Frustration among twelve commuting Pauli strings on five qubits

Each site has a spin ½ with Pauli matrices X, Y, Z, and a string is a product of these. Using the relations among its commuting terms, find the lowest eigenvalue E₀ of
  (a) H = −Y₂X₃ − 2Z₄X₅ − 2X₁X₂Y₃ − 2X₁Z₂Z₃ − 2Z₁Y₂Z₄ − Z₁X₃Z₄ + 2Z₁X₃X₅ − 2X₁Y₄Y₅ − 2Y₁Z₂Y₃X₅ − 2Y₁X₃X₄Y₅ + 2X₂Y₃X₄Z₅ − X₂Y₃Y₄Y₅
  (b) H = −Z₂Z₃ + Z₄X₅ − Z₁Y₂Y₃ + Z₁X₂X₃ − X₁Z₂Z₄ − X₁Z₂X₅ + X₁Z₃X₅ − Z₁Y₄Y₅ − Y₁Z₃X₄Y₅ + Z₂Z₃Z₄X₅ − Y₂Y₃X₄Z₅ − Y₂Y₃Y₄Y₅
  (c) H = −Z₂X₃ − Z₄X₅ − X₁X₂Z₃ + Z₁Z₂Z₄ + Z₁X₃Z₄ + X₁X₄Z₅ − X₁Y₄Y₅ + Y₁X₂Y₃Z₄ − Y₁X₂Y₃X₅ − Y₁Z₂Y₄Z₅ − X₂Z₃Y₄Y₅ − Y₂Y₃X₄Z₅
  (d) H = 4Z₂Y₃ − 4Z₄Y₅ + 2Y₁Y₂X₃ − 3Y₁X₂Z₃ + 4Z₁Z₂Y₅ − 2Z₁Y₃Z₄ − 3Y₁X₄X₅ + 2Y₁Y₄Z₅ − 2X₁X₂X₃Z₄ − 5X₁Z₂X₄Z₅ + 2X₁Y₃Y₄X₅ − 2X₂Z₃X₄X₅

(a) Give each string the sign that H favours: g₁ = Y₂X₃, g₂ = Z₄X₅, g₃ = X₁X₂Y₃, g₄ = X₁Z₂Z₃, g₅ = Z₁Y₂Z₄, g₆ = Z₁X₃Z₄, g₇ = −Z₁X₃X₅, g₈ = X₁Y₄Y₅, g₉ = Y₁Z₂Y₃X₅, g₁₀ = Y₁X₃X₄Y₅, g₁₁ = −X₂Y₃X₄Z₅, g₁₂ = X₂Y₃Y₄Y₅. With the projectors uₖ = (1 − gₖ)/2,
  H = −21 + 2u₁ + 4u₂ + 4u₃ + 4u₄ + 4u₅ + 2u₆ + 4u₇ + 4u₈ + 4u₉ + 4u₁₀ + 4u₁₁ + 2u₁₂.

Where a product is −1, at least one factor is −1. Among the frustrated products are
  g₂g₆g₇ = (Z₁X₃X₅)(−Z₁X₃X₅) = −1, so u₂ + u₆ + u₇ ≥ 1
  g₂g₁₁g₁₂ = (−X₂Y₃Y₄Y₅)(X₂Y₃Y₄Y₅) = −1, so u₂ + u₁₁ + u₁₂ ≥ 1
  g₄g₇g₉ = (−Y₁Z₂Y₃X₅)(Y₁Z₂Y₃X₅) = −1, so u₄ + u₇ + u₉ ≥ 1
  g₅g₈g₉g₁₁ = (Y₁Y₂X₄Y₅)(Y₁Z₂Y₃X₅)(−X₂Y₃X₄Z₅) = (X₂Y₃X₄Z₅)(−X₂Y₃X₄Z₅) = −1, so u₅ + u₈ + u₉ + u₁₁ ≥ 1
With weights 2, 2, 2 and 2 they add up to 4u₂ + 2u₄ + 2u₅ + 2u₆ + 4u₇ + 2u₈ + 4u₉ + 4u₁₁ + 2u₁₂ ≥ 8. No coefficient exceeds H's, so E₀ ≥ −21 + 8 = −13.

The strings g₁, g₂, g₃, g₅ and g₈ are independent, so some state has g₁ = g₂ = g₃ = g₅ = g₈ = 1. In it
  g₄ = g₁g₃ = 1
  g₆ = g₁g₅ = 1
  g₇ = −g₁g₂g₅ = −1
  g₉ = g₂g₃g₅ = 1
  g₁₀ = g₁g₅g₈ = 1
  g₁₁ = −g₂g₃g₈ = −1
  g₁₂ = g₃g₈ = 1
It pays for g₇ and g₁₁, and has energy −21 + 4 + 4 = −13. The bounds meet, so E₀ = −13.

(b) Let g₁ = Z₂Z₃, g₂ = −Z₄X₅, g₃ = Z₁Y₂Y₃, g₄ = −Z₁X₂X₃, g₅ = X₁Z₂Z₄, g₆ = X₁Z₂X₅, g₇ = −X₁Z₃X₅, g₈ = Z₁Y₄Y₅, g₉ = Y₁Z₃X₄Y₅, g₁₀ = −Z₂Z₃Z₄X₅, g₁₁ = Y₂Y₃X₄Z₅, g₁₂ = Y₂Y₃Y₄Y₅. Then
  H = −12 + 2u₁ + 2u₂ + 2u₃ + 2u₄ + 2u₅ + 2u₆ + 2u₇ + 2u₈ + 2u₉ + 2u₁₀ + 2u₁₁ + 2u₁₂.

Among the frustrated products are
  g₁g₆g₇ = (X₁Z₃X₅)(−X₁Z₃X₅) = −1, so u₁ + u₆ + u₇ ≥ 1
  g₂g₅g₆ = (−X₁Z₂X₅)(X₁Z₂X₅) = −1, so u₂ + u₅ + u₆ ≥ 1
  g₂g₁₁g₁₂ = (−Y₂Y₃Y₄Y₅)(Y₂Y₃Y₄Y₅) = −1, so u₂ + u₁₁ + u₁₂ ≥ 1
  g₁g₅g₈g₉ = (X₁Z₃Z₄)(Z₁Y₄Y₅)(Y₁Z₃X₄Y₅) = (−Y₁Z₃X₄Y₅)(Y₁Z₃X₄Y₅) = −1, so u₁ + u₅ + u₈ + u₉ ≥ 1
  g₂g₇g₈g₉ = (X₁Z₃Z₄)(Z₁Y₄Y₅)(Y₁Z₃X₄Y₅) = (−Y₁Z₃X₄Y₅)(Y₁Z₃X₄Y₅) = −1, so u₂ + u₇ + u₈ + u₉ ≥ 1
  g₄g₅g₉g₁₂ = (−Y₁Y₂X₃Z₄)(Y₁Z₃X₄Y₅)(Y₂Y₃Y₄Y₅) = (−Y₂Y₃Y₄Y₅)(Y₂Y₃Y₄Y₅) = −1, so u₄ + u₅ + u₉ + u₁₂ ≥ 1
  g₄g₈g₁₀g₁₁ = (−X₂X₃Y₄Y₅)(−Z₂Z₃Z₄X₅)(Y₂Y₃X₄Z₅) = (−Y₂Y₃X₄Z₅)(Y₂Y₃X₄Z₅) = −1, so u₄ + u₈ + u₁₀ + u₁₁ ≥ 1
With weights 3/2, 1/2, 1, 1/2, 1/2, 1 and 1 they add up to 2u₁ + 2u₂ + 2u₄ + 2u₅ + 2u₆ + 2u₇ + 2u₈ + 2u₉ + u₁₀ + 2u₁₁ + 2u₁₂ ≥ 6, so E₀ ≥ −12 + 6 = −6.

The strings g₁, g₂, g₃, g₅ and g₈ are independent, so some state has g₁ = g₂ = g₃ = g₅ = g₈ = 1. In it
  g₄ = g₁g₃ = 1
  g₆ = −g₂g₅ = −1
  g₇ = g₁g₂g₅ = 1
  g₉ = −g₁g₅g₈ = −1
  g₁₀ = g₁g₂ = 1
  g₁₁ = −g₂g₃g₈ = −1
  g₁₂ = g₃g₈ = 1
It pays for g₆, g₉ and g₁₁, and has energy −12 + 2 + 2 + 2 = −6. The bounds meet, so E₀ = −6.

(c) Let g₁ = Z₂X₃, g₂ = Z₄X₅, g₃ = X₁X₂Z₃, g₄ = −Z₁Z₂Z₄, g₅ = −Z₁X₃Z₄, g₆ = −X₁X₄Z₅, g₇ = X₁Y₄Y₅, g₈ = −Y₁X₂Y₃Z₄, g₉ = Y₁X₂Y₃X₅, g₁₀ = Y₁Z₂Y₄Z₅, g₁₁ = X₂Z₃Y₄Y₅, g₁₂ = Y₂Y₃X₄Z₅. Then
  H = −12 + 2u₁ + 2u₂ + 2u₃ + 2u₄ + 2u₅ + 2u₆ + 2u₇ + 2u₈ + 2u₉ + 2u₁₀ + 2u₁₁ + 2u₁₂.

Among the frustrated products are
  g₂g₈g₉ = (−Y₁X₂Y₃X₅)(Y₁X₂Y₃X₅) = −1, so u₂ + u₈ + u₉ ≥ 1
  g₄g₆g₁₀ = (−Y₁Z₂Y₄Z₅)(Y₁Z₂Y₄Z₅) = −1, so u₄ + u₆ + u₁₀ ≥ 1
With weights 2 and 2 they add up to 2u₂ + 2u₄ + 2u₆ + 2u₈ + 2u₉ + 2u₁₀ ≥ 4, so E₀ ≥ −12 + 4 = −8.

The strings g₁, g₂, g₃, g₄ and g₆ are independent, so some state has g₁ = g₂ = g₃ = g₄ = 1, g₆ = −1. In it
  g₅ = g₁g₄ = 1
  g₇ = −g₂g₆ = 1
  g₈ = g₁g₃g₄ = 1
  g₉ = −g₁g₂g₃g₄ = −1
  g₁₀ = −g₄g₆ = 1
  g₁₁ = −g₂g₃g₆ = 1
  g₁₂ = −g₁g₃g₆ = 1
It pays for g₆ and g₉, and has energy −12 + 2 + 2 = −8. The bounds meet, so E₀ = −8.

(d) Let g₁ = −Z₂Y₃, g₂ = Z₄Y₅, g₃ = −Y₁Y₂X₃, g₄ = Y₁X₂Z₃, g₅ = −Z₁Z₂Y₅, g₆ = Z₁Y₃Z₄, g₇ = Y₁X₄X₅, g₈ = −Y₁Y₄Z₅, g₉ = X₁X₂X₃Z₄, g₁₀ = X₁Z₂X₄Z₅, g₁₁ = −X₁Y₃Y₄X₅, g₁₂ = X₂Z₃X₄X₅. Then
  H = −35 + 8u₁ + 8u₂ + 4u₃ + 6u₄ + 8u₅ + 4u₆ + 6u₇ + 4u₈ + 4u₉ + 10u₁₀ + 4u₁₁ + 4u₁₂.

Among the frustrated products are
  g₁g₃g₄ = (−Y₁X₂Z₃)(Y₁X₂Z₃) = −1, so u₁ + u₃ + u₄ ≥ 1
  g₂g₇g₈ = (Y₁Y₄Z₅)(−Y₁Y₄Z₅) = −1, so u₂ + u₇ + u₈ ≥ 1
  g₆g₇g₁₁ = (X₁Y₃Y₄X₅)(−X₁Y₃Y₄X₅) = −1, so u₆ + u₇ + u₁₁ ≥ 1
  g₉g₁₁g₁₂ = (−X₂Z₃X₄X₅)(X₂Z₃X₄X₅) = −1, so u₉ + u₁₁ + u₁₂ ≥ 1
With weights 4, 4, 2 and 2 they add up to 4u₁ + 4u₂ + 4u₃ + 4u₄ + 2u₆ + 6u₇ + 4u₈ + 2u₉ + 4u₁₁ + 2u₁₂ ≥ 12, so E₀ ≥ −35 + 12 = −23.

The strings g₁, g₂, g₃, g₅ and g₇ are independent, so some state has g₁ = g₂ = g₅ = g₇ = 1, g₃ = −1. In it
  g₄ = −g₁g₃ = 1
  g₆ = g₁g₂g₅ = 1
  g₈ = −g₂g₇ = −1
  g₉ = −g₂g₃g₅ = 1
  g₁₀ = g₅g₇ = 1
  g₁₁ = −g₁g₂g₅g₇ = −1
  g₁₂ = −g₁g₃g₇ = 1
It pays for g₃, g₈ and g₁₁, and has energy −35 + 4 + 4 + 4 = −23. The bounds meet, so E₀ = −23.